Proving the ground-state spin of a six-site cluster with eight bonds as the repulsion varies

The six sites have one orbital each, and the eight bonds are 1–2–3–4–5, 1–5, 1–6, 2–6 and 3–6. The Hamiltonian is H = −t Σ hᵢⱼ + U Σ nᵢ↑nᵢ↓, where hᵢⱼ = Σσ (c†ᵢσ cⱼσ + h.c.) hops along a bond. Here t = 1, so energies are in units of t.

E(S) is the finite model's lowest energy with four electrons and total spin S. Which spin is lowest at each point of 1.5 ≤ U ≤ 4?

Lower bounds are rounded down, intervals where the spin is proved are rounded inwards, and those that contain a crossing outwards. Percentages come from the printed intervals.

The one-electron levels are −2.791, −1, −0.618, 1, 1.618 and 1.791, so four free electrons close a shell below a gap of 0.382. Values on a grid prove nothing in between, but each E is a minimum of functions linear in U, and so is concave. It therefore lies above the chord through any two lower bounds, between their points, and below the straight line ⟨H(U)⟩ of any one trial state, whose slope is that state's number of doubly occupied sites. The lower bounds below come from verified Cholesky factorizations (the numbers of multiplets are 105 for S = 0 and 105 for S = 1; 0.07 s in all), and the lines from the lowest state at each point, rounded upwards.

U | E(0) ≥ | line above E(0) | E(1) ≥ | line above E(1) | other spins ≥
1.5 | −6.6805 | −7.4004 + 0.4801U | −6.6039 | −7.1151 + 0.3409U | −3.4094
2.1 | −6.4161 | −7.264 + 0.4039U | −6.4116 | −7.0428 + 0.3007U | −3.4094
2.5 | −6.2633 | −7.1659 + 0.3611U | −6.2963 | −6.9868 + 0.2763U | −3.4094
4 | −5.8162 | −6.7963 + 0.2451U | −5.9411 | −6.748 + 0.2018U | −3.4094

The lines above E(1) from U = 2.5 and 4 meet at U ≈ 3.20537, at a height of −6.1012. The nearest rival chord, under E(0), is at −6.0531 there and clears both ends too, so S = 1 on that whole interval. Between U = 2.1 and 2.5, the chord under E(1) minus the line −7.264 + 0.4039U above E(0) goes from 0.00421 to −0.04205, which gives S = 0 from 2.1 up to 2.136. Between U = 2.5 and 2.1, the chord under E(0) minus the line −6.9868 + 0.2763U above E(1) goes from 0.03275 to −0.00953, which gives S = 1 from 2.5 down to 2.191. The points were chosen one at a time, each near the middle of a long stretch that was still open. Using every interval's chords and the lines from its two ends, they decide this much:

point added | proved | share of the range left open
1.5 and 4 | S = 0 on (1.5, 1.85); S = 1 on (3.14, 4) | 52%
2.5 | S = 0 on (1.5, 1.94); S = 1 on (2.27, 4) | 13%
2.1 | S = 0 on (1.5, 2.136); S = 1 on (2.159, 4) | 0.92%

The singlet and the triplet cross somewhere in 2.136 ≤ U ≤ 2.159. At U = 2.1 their lines' slopes are 0.4039 and 0.3007, so raising U favours the triplet.